Raising a lower bound a few operators at a time: 11 electrons in 7 orbitals of the radical O[N]O with its O3–H5 bond stretched to 1.35 Å

The radical H₂NO₂ (SMILES O[N]O, with its heavy atoms numbered from the left), with its O3–H5 bond stretched from 0.96 to 1.35 Å. We keep 11 electrons in 7 localized ROHF/6-31G orbitals of the doublet, and freeze the other 14. Filled in the mean field: 1 = σ(O3–H5), 2 = sp(O3), 3 = sp(O1), 4 = p(O3), 5 = p(O1). Half filled: 6 = p(N). Empty: 7 = σ*(O3–H5).

Let a_p and b_p remove an up and a down electron from orbital p, and E_pq = a_p†a_q + b_p†b_q. Then H = Σ h_pq E_pq + ½ Σ (pq|rs) (E_pq E_rs − δ_qr E_ps) is defined by these rounded integrals, with h_pq = h_qp and (pq|rs) = (qp|rs) = (rs|pq). Any others are set to zero. That can drop small repulsion integrals. With that and the rounding, this H is only a model of the active space. Energies are in millihartree.
h11 = −4736, h22 = −5456, h33 = −4569, h44 = −5013, h55 = −4352, h66 = −3887, h77 = −3683, h12 = −266, h13 = −44, h17 = −952, h23 = 11, h27 = 36, h37 = 29, h45 = 22, h46 = 249, h56 = 54
(11|11) = 684, (11|22) = 566, (11|33) = 184, (11|44) = 579, (11|55) = 207, (11|66) = 319, (11|77) = 596, (22|22) = 887, (22|33) = 208, (22|44) = 707, (22|55) = 237, (22|66) = 337, (22|77) = 480, (33|33) = 902, (33|44) = 216, (33|55) = 692, (33|66) = 353, (33|77) = 172, (44|44) = 726, (44|55) = 247, (44|66) = 383, (44|77) = 476, (55|55) = 716, (55|66) = 401, (55|77) = 189, (66|66) = 646, (66|77) = 276, (77|77) = 616
(12|12) = 48, (14|14) = 40, (16|16) = 4, (17|17) = 182, (24|24) = 111, (26|26) = 12, (27|27) = 43, (35|35) = 90, (36|36) = 12, (37|37) = 3, (45|45) = 4, (46|46) = 55, (47|47) = 18, (56|56) = 65
(11|12) = 58, (11|13) = 3, (11|17) = 96, (11|23) = −3, (11|27) = 45, (11|37) = 16, (11|45) = −9, (11|46) = −79, (11|56) = 32, (22|12) = −11, (22|13) = 6, (22|17) = 193, (22|23) = −8, (22|27) = −30, (22|37) = 7, (22|45) = −15, (22|46) = −119, (22|56) = 28, (33|12) = −9, (33|17) = 28, (33|23) = 11, (33|27) = −14, (33|37) = −38, (33|45) = −15, (33|46) = 34, (33|56) = −120, (44|12) = 26, (44|13) = 8, (44|17) = 177, (44|37) = 9, (44|45) = −11, (44|46) = −105, (44|56) = 39, (55|12) = −11, (55|13) = 3, (55|17) = 35, (55|23) = 6, (55|27) = −16, (55|37) = −23, (55|45) = −11, (55|46) = 39, (55|56) = −108, (66|12) = −3, (66|13) = 7, (66|17) = 57, (66|23) = 3, (66|27) = −9, (66|45) = 21, (66|46) = 73, (66|56) = 78, (77|12) = 33, (77|17) = −11, (77|27) = 39, (77|37) = 19, (77|45) = −7, (77|46) = −61, (77|56) = 25
(12|17) = 17, (12|27) = 42, (12|46) = −10, (13|17) = 8, (14|16) = −11, (14|24) = 33, (14|26) = −11, (14|47) = 23, (14|67) = −8, (16|24) = −10, (16|26) = 3, (16|47) = −7, (17|27) = −5, (17|37) = −4, (17|45) = −5, (17|46) = −39, (17|56) = 6, (24|25) = −6, (24|26) = −35, (24|47) = 14, (24|67) = −6, (26|47) = −5, (27|46) = −5, (34|35) = −5, (35|36) = −31, (37|46) = −3, (37|56) = 8, (45|46) = 10, (45|56) = 12, (46|56) = 13, (47|67) = −5

E₀ is the lowest energy of this finite-basis H for 11 electrons with total spin 1/2. ⟨H⟩ is linear in the moments γ_pq = ⟨E_pq⟩ and Γ(pq|rs) = ⟨E_pq E_rs⟩ − δ_qr γ_ps, the spin-free one- and two-electron reduced density matrices (RDMs). As H is real, we can take the state to be real, with γ_pq = γ_qp and Γ(pq|rs) = Γ(rs|pq) = Γ(qp|sr). Minimizing ⟨H⟩ over all values of the moments that meet a chosen set of necessary conditions is a semidefinite program, and gives a lower bound (the variational 2-RDM method, or bootstrap).

Our operators are the excitations E_pq, the triplet excitations M_pq = √6 b_p†a_q, the singlet pairs S_pq = b_q a_p + b_p a_q, the triplet pairs T_pq = √6 a_q a_p, the hole pairs S† and T†, and c_p = √2 a_p and c†. The square roots only clear fractions. Averaging a state over all directions of its spin leaves γ and Γ unchanged, so we always do so, for trial states too. Then γ and Γ determine the averages of our operators' products. Normal ordering gives
⟨E_pq†E_rs⟩ = δ_pr γ_qs + Γ(qp|rs)
⟨M_pq†M_rs⟩ = 3δ_pr γ_qs − Γ(qp|rs) − 2Γ(qs|rp)
⟨S_pq†S_rs⟩ = Γ(pr|qs) + Γ(ps|qr)
⟨T_pq†T_rs⟩ = Γ(pr|qs) − Γ(ps|qr)
For holes, add 2δ_pq w_rs + 2δ_rs w_pq − δ_ps w_rq − δ_rq w_ps to each Γ(pq|rs), where w = δ − γ.

The N-representability conditions that we impose are:
- Sum rules, two for the number of electrons and one for the total spin: Σ γ_pp = 11, Σ_r Γ(pq|rr) = 10γ_pq and Σ Γ(pq|qp) = −40.
- Box bounds: 0 ≤ γ_pp ≤ 2, 0 ≤ Γ(pp|qq) ≤ 4, and any other γ is within ±1 and Γ within ±2.
- ⟨A†A⟩ ≥ 0 for each single operator A above.
- The square O†O has ⟨O†O⟩ ≥ 0 for every real combination O of the operators in a chosen basis, so that their moment matrix ⟨A†B⟩ is positive semidefinite. It has a block for each type of operator, and the constant 1 counts as type E. Complete blocks give the P (S, T), Q (S†, T†) and G (E, M) conditions.

This H is small enough to diagonalize, so we do that first. To make a trial state, we take the main kets of the exact lowest state, and optimize and round their amplitudes. This trial state, which we don't normalize, gives an upper bound. In its kets, pq creates the singlet pair a_p†b_q† + a_q†b_p†, pp creates a_p†b_p†, and a lone p creates a_p†.
ψ = 200|11 22 33 44 55 6⟩ − 35|22 33 44 55 77 6⟩ − 8|12 33 44 55 77 6⟩ − 7|17 22 33 44 55 6⟩ + 5|11 27 33 44 55 6⟩ − 5|11 33 44 55 77 6⟩ − 4|17 22 33 55 66 4⟩ − 2|11 22 33 55 77 6⟩ + 2|14 22 33 55 66 7⟩ − 2|22 33 55 66 77 4⟩ + |11 22 37 44 66 5⟩
Its energy is U ≈ −30035.927, and its correlation energy, counted from its first ket, is 36. The orbitals hold 1.93, 1.99, 2.00, 2.00, 2.00, 1.00 and 0.07 electrons, each rounded separately. By the gap we mean U minus the lower bound, and by a gain or loss a rise or fall of the lower bound. We also solve with complete blocks beforehand, and use that bound and E₀ to judge our progress and decide when to stop.

We start from 28 operators, and add 36 by a quick search that, after each solve, takes the candidate with the highest estimated gain per operator. That gives this basis:
Complete blocks: S†
Block E: E11, E17, E21, E22, E27, E33, E44, E46, E54, E55, E64, E65, E66, E71, E77
Block M: M12, M13, M17, M22, M26, M32, M37, M41, M44, M45, M46, M47, M55, M67
Block T†: T16†, T26†, T34†, T35†, T36†, T57†, T67†
The bound is then −30053.15.

At each step we look for single operators or small groups that would rule out the current minimizer, and shortlist them, mainly by cheap estimates that use ψ. We try each candidate by solving again, and keep the one that raises the bound most per operator. Those that we show or work through are picked afterwards: the winner, and a sample that favours large gains and violations. Choices are made before rounding, and ties or very near ties are broken arbitrarily. Gains, losses and computed bounds follow from the rounded gaps, so a very small gain or loss shows as zero. Moments, matrix entries, weights and other diagnostics are each rounded from unrounded values, so they can disagree in the last digits, or show as zero when small. Numbers are computed in floating point unless they are called proved. Proved bounds are rounded outwards, and the windows between them come from the printed numbers, as do percentages. By the minimizer we mean the optimal moments, taken near their analytic centre if they aren't unique.

In tables, O combines the new operators, and perhaps some already in the basis, so that its square has a negative average at the minimizer.

Steps 1 to 7, showing only what we keep:
step | gap | add | O | ⟨O†O⟩ | in ψ | gain
1 | 17.22 | M16 | M16 + M47 | −3.9 | 0.10 | 4.09
2 | 13.13 | M11 | M11 − M32 | −0.22 | 0.020 | 2.47
3 | 10.66 | E56 | E56 + 0.6 E11 − 0.6 E22 | −0.29 | 0.045 | 2.41
4 | 8.25 | M77 | M46 + 0.5 M77 | −0.10 | 0.009 | 1.88
5 | 6.37 | M71 | M17 − 0.4 M45 − 0.2 M71 | −0.043 | 0.015 | 1.17
6 | 5.20 | E72 | E27 + 0.34 E77 − 0.31 E44 + 0.29 E11 − 0.05 E71 + 0.04 E72 | −0.0011 | 0.0021 | 0.77
7 | 4.43 | M21 | M11 + M21 | −0.056 | 0.0059 | 1.04

The dual solution is a certificate: it writes ⟨H⟩ as the bound plus nonnegative terms, such as weighted squares. A term's slack is its value in ψ, so the slacks add up to the gap and show where the bound, or ψ, falls short. In a tight certificate, an operator's square can therefore have a large weight only if the operator nearly annihilates ψ. A certificate's split into squares isn't unique, so squares that we quote in different places can come from different splits. If a square averages to −v at the minimizer, forcing it up to zero should raise the bound by about kv²/2, where k is its stiffness. A new operator often gains more than that, since it allows other squares too. One extra solve gives the stiffness of every square: 1/k = gᵀ(∇²Φ)⁻¹g, where g is the gradient of that average with respect to the independent moments, and Φ = −μ Σ log det is the interior-point solver's barrier, summed over the blocks and scalar inequalities, at the central path's point with μ = gap/200.

Step 8. The gap is 3.39. We try 30 candidates, and show 6.
Terms with most slack, taking at most one from each block: the square of E17 − 0.42 E77 − 0.38 E11 − 0.25 E21 + … with weight 232 has 0.8; the square of S22† + 0.66 S44† − 0.38 S46† − 0.26 S13† + … with weight 77 has 0.6.
add | lowest eigenvector of the enlarged matrix | eigenvalue −v | eigenvector's square in ψ | k | kv²/2 | gain
E41, E43 | 0.7 E41 − 0.7 E43 | −0.022 | 0.0017 | 630 | 0.15 | 0.14
M72 | 0.9 M17 + 0.2 M22 − 0.2 M71 + 0.04 M72 + … | −0.010 | 0.0015 | 11000 | 0.55 | 0.54
M73 | 0.9 M17 − 0.2 M44 − 0.2 M45 + 0.014 M73 + … | −0.0012 | 0.011 | 23000 | 0.02 | 0.05
S11, S66, S77 | 0.7 S77 − 0.7 S66 + 0.1 S11 | −0.13 | 0.011 | 6.5 | 0.05 | 0.16
T14† | 0.7 T14† + 0.7 T34† − 0.2 T16† + 0.08 T26† + … | −0.065 | 0.0056 | 20 | 0.04 | 0.39
T15† | 0.7 T15† + 0.6 T34† − 0.3 T35† + … | −0.10 | <0.001 | 20 | 0.10 | 0.16
We keep M72, which moves an electron from sp(O3) to σ*(O3–H5) and flips its spin.

Step 9. The gap is 2.852. We try 30 candidates, and show 10.
Slack in each block or other part of the certificate, leaving out any that rounds to zero: box bounds 0.06, single operators 0.10, E 1.19, M 0.48, S† 0.85, T† 0.17.
The minimizer has Γ(11|77) = 0.044 (0.015 in ψ) and Γ(16|67) = 0.13 (0.03 in ψ; coefficient 0 in ⟨H⟩). For A = M17, B = M71, C = M66 and D = M72,
⟨A†A⟩ = 3γ77 − 2Γ(11|77) − Γ(17|71) = 0.1862
⟨A†B⟩ = −3Γ(17|17) = 0.998, ⟨B†B⟩ = 3γ11 − 2Γ(11|77) − Γ(17|71) = 5.72
⟨A†C⟩ = −2Γ(16|67) − Γ(17|66) = −0.216, ⟨B†C⟩ = −2Γ(16|67) − Γ(17|66) = −0.22, ⟨C†C⟩ = 3γ66 − 3Γ(66|66) = 2.99
⟨A†D⟩ = −3Γ(17|27) = −0.236, ⟨B†D⟩ = 3γ12 − 2Γ(12|77) − Γ(17|72) = 0.01, ⟨C†D⟩ = −2Γ(26|67) − Γ(27|66) = 0.07, ⟨D†D⟩ = 3γ22 − 2Γ(22|77) − Γ(27|72) = 5.73
So O = A − 0.17B + 0.06C + 0.04D has ⟨O†O⟩ = −0.0080, against 0.012 in ψ.
Adding M66 would give the enlarged matrix the lowest eigenvalue −0.011, whose eigenvector's square has stiffness 1300, which suggests a gain of 0.079. It gains 0.181.
Other candidates:
add | eigenvector | −v | in ψ | k | kv²/2 | gain
E12 | 0.6 E56 + 0.4 E17 + 0.3 E22 + 0.3 E12 + … | −0.0044 | 0.0032 | 990 | 0.010 | 0.356
E41, E43, E53 | 0.7 E41 − 0.6 E53 − 0.4 E43 | −0.049 | 0.0010 | 150 | 0.18 | 0.143
E45 | 0.7 E27 − 0.7 E45 + 0.09 E77 + 0.07 E17 + … | −0.028 | 0.0012 | 21 | 0.008 | 0.072
M27 | 0.8 M27 − 0.5 M45 − 0.2 M77 − 0.2 M44 + … | −0.036 | 0.0037 | 28 | 0.018 | 0.385
M43 | 0.8 M41 − 0.6 M43 − 0.1 M67 − 0.09 M47 + … | −0.016 | 0.0030 | 1.3 | <0.001 | 0.091
M74 | 0.9 M47 − 0.2 M41 + 0.2 M16 − 0.03 M74 + … | −0.0029 | 0.013 | 500 | 0.002 | 0.007
T14† | 0.7 T14† + 0.7 T34† − 0.2 T16† + 0.07 T26† + … | −0.059 | 0.0031 | 18 | 0.031 | 0.296
T15† | 0.7 T15† + 0.6 T34† − 0.3 T35† + … | −0.10 | <0.001 | 30 | 0.15 | 0.156
T47† | T47† − 0.3 T16† + 0.05 T57† + 0.04 T36† + … | −0.014 | 0.0075 | 830 | 0.081 | 0.181
We keep M27, which moves an electron from σ*(O3–H5) to sp(O3) and flips its spin. To see why M27 and M71 go together, note that M27|12 33 44 55 77 6⟩ = M71|11 22 33 44 55 6⟩. These kets have amplitudes −8 and 200 in ψ, so they cancel in M27 + 0.04 M71. Its square averages to 0.0036 in ψ, against 0.013 for M27 alone. The new certificate has M27 in the square of M27 − 0.85 M21 − 0.15 M12 + 0.05 M71 + …, with weight 55, and its cross terms with M27 supply 188 of the coefficient 386 of Γ(17|22) in ⟨H⟩.

Step 10. The gap is 2.467. We try 30 candidates, and show 9.
Terms with most slack: the square of E17 − 0.36 E77 − 0.31 E11 + 0.25 E44 + … with weight 232 has 0.6; the square of S44† + 0.78 S22† − 0.56 S46† − 0.55 S13† + … with weight 42 has 0.41; the square of M55 + 0.9 M22 − 0.54 M44 − 0.45 M37 + … with weight 18 has 0.14.
The minimizer has Γ(14|43) = 0.019 (0.000 in ψ; coefficient 0 in ⟨H⟩), γ11 = 1.932, γ44 = 1.994, Γ(11|33) = 3.863, Γ(13|31) = −1.931, Γ(13|44) = −0.013 and Γ(44|44) = 1.991. For O = M31 + 0.8 M44,
⟨O†O⟩ = [3γ11 − 2Γ(11|33) − Γ(13|31)] + 0.64[3γ44 − 3Γ(44|44)] − 1.6[Γ(13|44) + 2Γ(14|43)] = 0.001 + 0.006 − 0.040 = −0.033, against 0.0029 in ψ.
Adding M31 would give eigenvalue −0.030 and stiffness 3.8, so we expect 0.002. It gains 0.254.
Other candidates:
add | eigenvector | −v | in ψ | k | kv²/2 | gain
E31 | 0.7 E31 + 0.6 E54 + 0.3 E44 − 0.3 E55 + … | −0.051 | 0.0004 | 14 | 0.018 | 0.197
E51, E53 | 0.7 E51 + 0.7 E53 | −0.018 | <0.0001 | 960 | 0.16 | 0.109
M14 | 0.9 M41 + 0.3 M26 − 0.3 M67 + 0.2 M14 + … | −0.0088 | 0.010 | 680 | 0.026 | 0.065
M66 | 0.9 M17 + 0.2 M46 − 0.2 M27 + 0.07 M66 + … | −0.014 | 0.014 | 850 | 0.083 | 0.175
T14† | 0.7 T14† + 0.7 T34† − 0.2 T16† + 0.05 T26† + … | −0.051 | 0.0037 | 8.9 | 0.012 | 0.302
T15† | 0.7 T15† + 0.7 T34† − 0.3 T35† + … | −0.093 | 0.0001 | 31 | 0.13 | 0.118
T24† | 0.7 T24† − 0.6 T26† + 0.3 T35† − 0.2 T16† + … | −0.0063 | 0.00040 | 760 | 0.015 | 0.116
T47† | 0.9 T47† − 0.3 T16† − 0.2 T26† + 0.08 T57† + … | −0.013 | 0.0058 | 920 | 0.078 | 0.227
We keep T14†, which puts a triplet pair into σ(O3–H5) and p(O3). Since T14† puts an electron into the nearly full p(O3), it nearly annihilates ψ, and its square averages to only 0.0014 there. The new certificate has T14† in the square of T14† − 0.42 T57† − 0.18 T16† + 0.11 T34† + …, with weight 23, and its cross terms with T14† supply 5.2 of the coefficient 16 of Γ(13|44) in ⟨H⟩.

Step 11. The gap is 2.165. We try 29 candidates, and show 12.
(a) The minimizer has γ77 = 0.084 (0.072 in ψ). For A = T47† and B = T16†,
⟨A†A⟩ = 6 − 3γ44 − 3γ77 + Γ(44|77) − Γ(47|74) = 0
⟨A†B⟩ = Γ(14|67) − Γ(17|64) = 0.031, ⟨B†B⟩ = 6 − 3γ11 − 3γ66 + Γ(11|66) − Γ(16|61) = 0.11
So O = A − 0.3B has ⟨O†O⟩ = −0.0087, against 0.0022 in ψ.
Adding T47† would give eigenvalue −0.011 and stiffness 2100, so we expect 0.13. It gains 0.315.
(b) The minimizer has Γ(37|66) = 0.010 (0.000 in ψ; coefficient 0 in ⟨H⟩) and Γ(37|73) = −0.084 (−0.072 in ψ; coefficient 3 in ⟨H⟩, counting every term with this moment). For A = E37, B = E66 and C = E55,
⟨A†A⟩ = γ77 + Γ(37|73) = 0.000
⟨A†B⟩ = Γ(37|66) = 0.0100, ⟨B†B⟩ = γ66 + Γ(66|66) = 0.997
⟨A†C⟩ = Γ(37|55) = 0.004, ⟨B†C⟩ = Γ(55|66) = 1.993, ⟨C†C⟩ = γ55 + Γ(55|55) = 3.998
So O = A − 0.8B + 0.4C has ⟨O†O⟩ = −0.011, against 0.0011 in ψ.
Adding E37 would give eigenvalue −0.0091 and stiffness 1400, so we expect 0.058. It gains 0.176.
Gains from other candidates: E23 → 0.030; E31 → 0.081; M14 → 0.125; M24 → 0.047; M53 → 0.003; M74 → 0.013; S11, S66 and S77 → 0.139; S66 and S77 → 0.125; T25† → 0.017; T27† and T46† → 0.020.
We keep T47†, which puts a triplet pair into p(O3) and σ*(O3–H5). Since T47† puts an electron into the nearly full p(O3), it nearly annihilates ψ, and its square averages to only 0.0026 there. The new certificate has T47† in the square of T47† − 0.4 T26† − 0.37 T14† − 0.05 T34† + …, with weight 39, and its cross terms with T47† supply 3.7 of the coefficient 18 of Γ(37|44) in ⟨H⟩.

Step 12. The gap is 1.850. We try 30 candidates, and show 9.
Slack by part: box bounds 0.03, single operators 0.05, E 0.71, M 0.27, S† 0.61, T† 0.18.
The minimizer has γ77 = 0.084 (0.072 in ψ) and Γ(26|74) = 0.017 (0.000 in ψ; coefficient −10 in ⟨H⟩). For A = T27† and B = T46†,
⟨A†A⟩ = 6 − 3γ22 − 3γ77 + Γ(22|77) − Γ(27|72) = 0.002
⟨A†B⟩ = Γ(24|76) − Γ(26|74) = −0.032, ⟨B†B⟩ = 6 − 3γ44 − 3γ66 + Γ(44|66) − Γ(46|64) = 0
So O = A + B has ⟨O†O⟩ = −0.062, against 0.0003 in ψ.
Adding T27† and T46† would give eigenvalue −0.031 and stiffness 120, so we expect 0.058. They gain 0.031, though neither helps alone.
Other candidates:
add | eigenvector | −v | in ψ | k | kv²/2 | gain
E26, E47 | 0.7 E26 − 0.7 E47 | −0.014 | 0.0016 | 390 | 0.038 | 0.023
E37 | 0.7 E37 − 0.5 E66 − 0.3 E17 + 0.3 E77 + … | −0.0076 | 0.00080 | 1700 | 0.049 | 0.161
M14 | 0.9 M41 − 0.3 M67 − 0.3 M47 + 0.2 M14 + … | −0.0043 | 0.011 | 1100 | 0.010 | 0.016
M33 | 0.8 M33 + 0.4 M22 − 0.3 M17 − 0.2 M32 + … | −0.0012 | 0.0020 | 7900 | 0.006 | 0.023
M64 | 0.9 M17 + 0.2 M46 + 0.2 M44 + 0.022 M64 + … | −0.0015 | 0.0012 | 40000 | 0.045 | 0.069
S11, S66, S77 | 0.7 S66 − 0.7 S77 − 0.1 S11 | −0.15 | 0.011 | 6.2 | 0.070 | 0.073
T17†, T46† | 0.7 T17† − 0.7 T46† | −0.10 | 0 | 26 | 0.13 | 0.056
T24† | 0.7 T24† + 0.4 T47† − 0.3 T26† − 0.2 T34† + … | −0.0077 | 0.00077 | 1100 | 0.033 | 0.144
We keep E37, which moves an electron from σ*(O3–H5) to sp(O1).

Step 13. The gap is 1.689. We try 30 candidates, and show 11.
Terms with most slack: the square of E17 − 0.36 E77 + 0.33 E66 − 0.33 E11 + … with weight 218 has 0.43; the square of S44† − 0.63 S46† + 0.57 S22† + 0.38 S33† + … with weight 58 has 0.25; the square of T35† − 0.88 T47† − 0.77 T34† + 0.75 T26† + … with weight 19 has 0.09.
(a) The minimizer has Γ(23|45) = 0.0027 (0.0000 in ψ; coefficient 0 in ⟨H⟩). For A = T24† and B = T35†,
⟨A†A⟩ = 6 − 3γ22 − 3γ44 + Γ(22|44) − Γ(24|42) = 0
⟨A†B⟩ = Γ(23|45) − Γ(25|43) = 0.0053, ⟨B†B⟩ = 6 − 3γ33 − 3γ55 + Γ(33|55) − Γ(35|53) = 0.000
So O = A − B has ⟨O†O⟩ = −0.011, against 0.0001 in ψ.
Adding T24† would give eigenvalue −0.0086 and stiffness 730, so we expect 0.027. It gains 0.148.
(b) The minimizer has Γ(67|67) = 0.071 (0.00 in ψ; coefficient 0 in ⟨H⟩), Γ(11|11) = 1.93, Γ(16|16) = −0.01, Γ(17|17) = −0.33, Γ(66|66) = 0 and Γ(77|77) = 0.06. For O = S66 − S77 − 0.2 S11,
⟨O†O⟩ = 2Γ(66|66) + 2Γ(77|77) + 0.08Γ(11|11) − 4Γ(67|67) − 0.8Γ(16|16) + 0.8Γ(17|17) = 0.00 + 0.12 + 0.15 − 0.28 + 0.01 − 0.26 = −0.26, against 0.024 in ψ.
Adding S11, S66 and S77 would give eigenvalue −0.14 and stiffness 6.5, so we expect 0.064. They gain 0.066.
(c) For O = S66 − 0.7 S77,
⟨O†O⟩ = 2Γ(66|66) + 0.98Γ(77|77) − 2.8Γ(67|67) = 0.000 + 0.059 − 0.199 = −0.140, against 0.071 in ψ.
Adding S66 and S77 would give eigenvalue −0.10 and stiffness 7.0, so we expect 0.035. They gain 0.058.
Gains from other candidates: E12 → 0.120; E16 and E47 → 0.043; E26 and E47 → 0.021; M56 → 0.027; M64 → 0.066; M76 → 0.003; T17† and T46† → 0.054; T25† → 0.021.
We keep T24†, which puts a triplet pair into sp(O3) and p(O3). The new certificate has T24† in the square of T24† − 0.21 T14† − 0.16 T26† + 0.16 T47† + …, with weight 82, and its cross terms with T24† supply 26 of the coefficient 28 of Γ(24|47) in ⟨H⟩.

Step 14. The gap is 1.541. We try 30 candidates, and show 9.
The minimizer has Γ(16|74) = −0.04 (0.00 in ψ; coefficient −14 in ⟨H⟩) and Γ(14|76) = 0.04 (0.00 in ψ; coefficient −16 in ⟨H⟩). For A = T17† and B = T46†,
⟨A†A⟩ = 6 − 3γ11 − 3γ77 + Γ(11|77) − Γ(17|71) = 0
⟨A†B⟩ = Γ(14|76) − Γ(16|74) = 0.09, ⟨B†B⟩ = 6 − 3γ44 − 3γ66 + Γ(44|66) − Γ(46|64) = 0
So O = A − B has ⟨O†O⟩ = −0.18, against 0 in ψ.
Adding T17† and T46† would give eigenvalue −0.087 and stiffness 26, so we expect 0.10. They gain 0.041, though neither helps alone.
Other candidates:
add | eigenvector | −v | in ψ | k | kv²/2 | gain
E16, E47 | 0.7 E47 + 0.7 E16 | −0.037 | 0.015 | 78 | 0.053 | 0.031
M15 | 0.8 M26 − 0.5 M41 + 0.2 M16 − 0.06 M15 + … | −0.00071 | 0.0021 | 260 | <0.001 | 0.001
M53 | 0.7 M53 − 0.6 M41 + 0.3 M26 + 0.1 M47 + … | −0.0052 | 0.00077 | 0.044 | <0.001 | 0.001
M54 | 0.7 M54 + 0.4 M44 + 0.3 M11 + 0.3 M46 + … | −0.0022 | 0.0012 | 0.65 | <0.001 | 0.045
M64 | 0.9 M17 − 0.2 M71 + 0.1 M32 + 0.023 M64 + … | −0.0015 | 0.0010 | 37000 | 0.042 | 0.074
M66 | 0.8 M17 − 0.3 M27 − 0.3 M11 + 0.04 M66 + … | −0.0046 | 0.0055 | 2500 | 0.026 | 0.068
S11, S66, S77 | 0.7 S66 − 0.7 S77 − 0.1 S11 | −0.13 | 0.011 | 5.8 | 0.049 | 0.055
S66, S77 | 0.8 S66 − 0.6 S77 | −0.092 | 0.045 | 6.3 | 0.027 | 0.048
We keep M64, which moves an electron from p(O3) to p(N) and flips its spin.

Step 15. The gap is 1.467. We try 29 candidates, and show 9.
add | eigenvector | −v | in ψ | k | kv²/2 | gain
E16, E47 | 0.8 E47 + 0.7 E16 | −0.033 | 0.015 | 84 | 0.046 | 0.030
E16, E47, E76 | 0.7 E47 + 0.7 E16 − 0.06 E76 | −0.037 | 0.018 | 89 | 0.061 | 0.037
E31 | 0.7 E31 + 0.7 E54 − 0.1 E27 − 0.08 E55 + … | −0.0034 | 0.00022 | 5.5 | <0.001 | 0.004
M54 | 0.7 M54 + 0.5 M44 + 0.4 M11 + 0.3 M46 + … | −0.0022 | 0.0013 | 1.1 | <0.001 | 0.044
M66 | 0.9 M17 − 0.3 M27 − 0.3 M11 + 0.05 M66 + … | −0.0064 | 0.0073 | 1100 | 0.023 | 0.063
M76 | 0.7 M26 − 0.6 M41 − 0.2 M47 + 0.03 M76 + … | −0.0018 | 0.0025 | 530 | 0.001 | 0.003
S11, S66, S77 | 0.7 S66 − 0.7 S77 − 0.1 S11 | −0.14 | 0.011 | 6.4 | 0.063 | 0.059
T17†, T46† | 0.7 T17† − 0.7 T46† | −0.082 | 0 | 28 | 0.094 | 0.041
T25† | 0.8 T25† + 0.4 T26† − 0.4 T47† + 0.3 T16† + … | −0.0068 | 0.0022 | 0.23 | <0.001 | 0.015
We keep M66, which flips the spin in p(N).

Step 16. The gap is 1.404. We try 29 candidates, and show 6.
add | eigenvector | −v | in ψ | k | kv²/2 | gain
E16, E47 | 0.8 E47 + 0.7 E16 | −0.033 | 0.015 | 88 | 0.048 | 0.029
M14 | 0.9 M41 − 0.3 M26 − 0.3 M47 + 0.2 M14 + … | −0.0051 | 0.0081 | 1500 | 0.020 | 0.030
M54 | 0.7 M54 + 0.4 M44 + 0.3 M46 + 0.2 M11 + … | −0.0025 | 0.0014 | 340 | 0.001 | 0.058
M56 | 0.8 M56 − 0.5 M17 + 0.2 M22 − 0.2 M77 + … | −0.0061 | 0.00068 | 13 | <0.001 | 0.034
M57 | 0.7 M47 + 0.7 M57 + 0.2 M16 − 0.1 M26 + … | −0.0025 | 0.0056 | 0.086 | <0.001 | 0.003
S11, S66, S77 | 0.7 S66 − 0.7 S77 − 0.1 S11 | −0.15 | 0.011 | 7.1 | 0.080 | 0.072
We keep M54, which moves an electron from p(O3) to p(O1) and flips its spin.

Steps 17 and 18, showing only what we keep:
step | gap | add | O | ⟨O†O⟩ | in ψ | gain
17 | 1.346 | E12 | E56 + 0.3 E22 − 0.3 E44 + 0.2 E12 | −0.0021 | 0.0013 | 0.050
18 | 1.296 | E73 | E56 + 0.088 E11 − 0.086 E44 + 0.05 E77 − 0.03 E17 + 0.007 E73 | −0.000057 | 0.00030 | 0.029

Step 19. The gap is 1.267. We try 41 candidates, and show 6.
Terms with most slack: the square of E17 − 0.58 E21 − 0.49 E11 − 0.44 E77 + … with weight 203 has 0.43; the square of S44† − 0.62 S46† + 0.46 S22† + 0.27 S33† + … with weight 65 has 0.20.
Gains from some candidates: E16 and E47 → 0.013; M14 → 0.020; S11, S66 and S77 → 0.041; S66 and S77 → 0.035; T15† → 0.013; T17† and T46† → 0.024.
A larger group can help where its members can't. So when progress is slow, we may also add many of a block's operators at once, and repeatedly drop those that the certificate needs least. Of the groups along the way that are small enough for one step (never over 14) and keep over 15% of the gain that the pruning starts with, we take the one that gains most per operator. Blocks that are hardly violated or lack fewer than four operators are left out. A dash means that the operators added gain too little to be worth pruning, or that pruning left no such group.
block | lowest eigenvalue if complete | missing operators | gain from all | group left by pruning | its gain | per operator
E | −0.030 | 30 | 0.066 | 1, E45 | 0.015 | 0.0075
M | −0.012 | 25 | 0.073 | M14, M56 | 0.030 | 0.015
S | −0.13 | 28 | 0.293 | S11, S12, S17, S22, S44, S46, S77 | 0.263 | 0.038
T† | −0.073 | 11 | 0.199 | T17†, T27† | 0.090 | 0.045
We keep T17† and T27†.

Steps 20 and 21, showing only what we keep:
step | gap | add | O | ⟨O†O⟩ | in ψ | gain
20 | 1.177 | T46† | T17† − T46† | −0.16 | 0 | 0.040
21 | 1.137 | T56† | T46† + T56† | −0.0023 | 0.00029 | 0.029

With 22 operators added, the bound is −30037.035 and the gap is 1.108. We stop here, because little is left to gain in this way.

Gains from completing one block: E → 0.041; M → 0.045; S → 0.282; T → 0.000; T† → 0.040.
Completing every block, which gives all of P, Q and G, would leave a gap of 0.751. Adding the T1 and T2 conditions as well, ⟨O†O + OO†⟩ ≥ 0 for every cubic O, would leave 0.235.

The sum-of-squares certificate for the conditions that we chose, rounded to rational numbers and verified in exact arithmetic, proves E₀ ≥ −30037.035. These are some of its main squares:
weight | operator | slack
317 | E17 + 0.19 E44 + 0.18 E27 + 0.17 E71 + … | 0.27
146 | S22† + 0.19 S44† + 0.19 S27† + 0.17 S11† + … | 0.02
114 | E27 − 0.3 E21 + 0.29 E77 + 0.26 E22 + … | 0.02
113 | M27 − 0.53 M21 + 0.37 M22 + 0.17 M17 + … | 0.01
105 | E66 − 0.6 E11 + 0.58 E46 − 0.58 E77 + … | 0.18
65 | M17 − 0.35 M11 + 0.19 M21 + 0.18 M22 + … | 0.03
Note that E17|22 33 44 55 77 6⟩ = E71|11 22 33 44 55 6⟩. These kets have amplitudes −35 and 200 in ψ, so they cancel in E17 + 0.17 E71. Its square averages to 0.011 in ψ, against 0.069 for E17 alone.

With the trial state, we have proved −30037.035 ≤ E₀ ≤ −30035.926, a window of 1.109, or 3.1% of ψ's correlation energy. Our earlier diagonalization gave E₀ ≈ −30036.153, so the lower bound is off by 0.882 and the upper by 0.227.